Ground state of a quantum tree with six Dirichlet ends

The wires are AC, DE, DG, HI, JL, BO, CO, CO, HO, JO of length 2; AB, EF, KM, KN of length 3; AD, EH, IJ, IK, BO of length 6. On each, the Hamiltonian is −d²/dx². At an end marked O, ψ = 0. At the vertices A to N, ψ is continuous and its outgoing slopes add up to zero. Bound the lowest level λ₁.

Bounds are rounded outwards (lower ones down, upper ones up), and the tabulated energies are rounded up. Gaps come from the printed bounds.

The total length is 62, and cutting DG, EF, IK, JL, KM or KN would isolate a part from O, so rearrangement onto an interval with one free end gives λ₁ ≥ π²/15376 ≥ 0.000641.

The torsion function w solves −w″ = 1. Its vertex values, named after the vertices, obey Σ(own − neighbour's)/ℓ = Σℓ/2, summed over a vertex's wires, of lengths ℓ:

6A − 2B − 3C − D = 33
−2A + 6B = 33
−A + 3C = 6
−A + 7D − 3E − 3G = 30
−3D + 6E − 2F − H = 33
−2E + 2F = 9
−D + G = 2
−E + 7H − 3I = 30
−3H + 5I − J − K = 42
−I + 7J − 3L = 30
−I + 5K − 2M − 2N = 36
−J + L = 2
−2K + 2M = 9
−2K + 2N = 9

So (A, B, C, D, E, F, G, H, I, J, K, L, M, N) = (7395, 3906, 2989, 18945, 19651, 20830, 19469, 10765, 15948, 6345, 30096, 6869, 31275, 31275)/262.

wire | ℓ | w, with x from the first end | maximum | ∫w | ∫w²
AB | 3 | 7395/262 − 385x/131 − x²/2 | 28.23 at A | 67.0 | 1538.8
AC | 2 | 7395/262 − 1941x/262 − x²/2 | 28.23 at A | 40.3 | 859.2
AD | 6 | 7395/262 + 2711x/262 − x²/2 | 72.31 at D | 319.6 | 18006.9
DE | 2 | 18945/262 + 615x/262 − x²/2 | 75.00 at E | 148.0 | 10950.2
DG | 2 | 18945/262 + 2x − x²/2 | 74.31 at G | 147.3 | 10847.1
EF | 3 | 19651/262 + 3x − x²/2 | 79.50 at F | 234.0 | 18259.2
EH | 6 | 19651/262 − 695x/262 − x²/2 | 75.00 at E | 366.3 | 22945.5
HI | 2 | 10765/262 + 5707x/524 − x²/2 | 60.87 at I | 102.6 | 5331.2
IJ | 6 | 7974/131 − 1629x/524 − x²/2 | 60.87 at I | 273.3 | 13128.0
IK | 6 | 7974/131 + 12x − x²/2 | 114.9 at K | 545.2 | 51013.2
JL | 2 | 6345/262 + 2x − x²/2 | 26.22 at L | 51.1 | 1306.4
KM | 3 | 15048/131 + 3x − x²/2 | 119.37 at M | 353.6 | 41685.6
KN | 3 | 15048/131 + 3x − x²/2 | 119.37 at N | 353.6 | 41685.6
BO | 6 | 1953/131 + 135x/262 − x²/2 | 15.04 at x = 135/262 | 62.7 | 777.7
BO | 2 | 1953/131 − 1691x/262 − x²/2 | 14.91 at B | 15.6 | 158.4
CO | 2 | 2989/262 − 2465x/524 − x²/2 | 11.41 at C | 12.1 | 94.6
CO | 2 | 2989/262 − 2465x/524 − x²/2 | 11.41 at C | 12.1 | 94.6
HO | 2 | 10765/262 − 10241x/524 − x²/2 | 41.09 at H | 41.8 | 1153.1
JO | 2 | 6345/262 − 5821x/524 − x²/2 | 24.22 at J | 24.9 | 407.4

For a positive function, the least value of −w″/w is a lower bound (Barta), so λ₁ ≥ 1/max w ≥ 0.008377. As a trial state, w gives λ₁ ≤ ∫w/∫w² ≈ 3171/240243, at most 0.01320.

Grounding one more vertex (ψ = 0 there) gives a lowest level of at most λ₂. The new torsion function peaks at 117.0 for A, 118.8 for B, 118.8 for C, 109.4 for D, 4891/46 for E, 111.2 for F, 112.4 for G, 173/2 for H, 247/4 for I, 110.0 for J, 1181/17 for K, 114.8 for L, 71.78 for M and 71.78 for N. With I grounded it has A = 699/28, B = 387/28, C = 289/28, D = 1629/28, E = 229/4, F = 247/4, G = 1685/28, H = 349/28, J = 9, K = 54, L = 11, M = 117/2, N = 117/2 and peaks at F, so Barta gives λ₂ ≥ 0.0161.

The energy of w is 3171/240243 ≈ 0.013199, and its variance is 62/240243 − 0.013199² ≈ 8.39×10⁻⁵. Temple's bound is 0.013199 − 8.39×10⁻⁵/(0.0161 − 0.013199), which leaves nothing. Each further step solves −v″ = w and replaces w by v. The table gives its energy and variance, and Temple's bound both with λ₂ ≥ 0.0161 and with λ₂ ≥ 0.0208, which an exact count of levels proves.

step | upper | variance | lower, with 0.0161 | with 0.0208 | smaller gap/upper | time so far
1 | 0.01320 | 8.39×10⁻⁵ | no bound | 0.00216 | 84% | <1 ms
2 | 0.011896 | 4.03×10⁻⁶ | 0.01093 | 0.01144 | 3.8% | 4 ms
3 | 0.01164 | 1.1×10⁻⁶ | 0.01139 | 0.01151 | 1.1% | 8 ms
4 | 0.011557 | 3.3×10⁻⁷ | 0.011484 | 0.011521 | 0.31% | 10 ms

With the bound on λ₂ at 1.80 times the last energy, this converges slowly. On a wire of length ℓ, a solution of energy k² is fixed by its end values, which allows an exact count. The number of levels below k² is Σ⌊kℓ/π⌋ plus the number of negative Gaussian pivots of the vertex matrix with diagonal Σ cot kℓ and off-diagonals −1/sin kℓ.

Here every kℓ is below π, so only the pivots count.

k | pivots, A to N | count
0.1073 | 8.92, 7.80, 10.9, 10.1, 6.73, 1.51, 0.982, 8.51, 4.66, 9.91, 6.70, 2.35, 1.50, 0.00079 | 0
0.1074 | 8.91, 7.79, 10.9, 10.1, 6.72, 1.51, 0.979, 8.50, 4.66, 9.90, 6.69, 2.35, 1.50, −0.0013 | 1

The count alone gives 0.011513 ≤ λ₁ ≤ 0.011535. The iteration's best lower bound is sharper, so in all 0.011521 ≤ λ₁ ≤ 0.011535.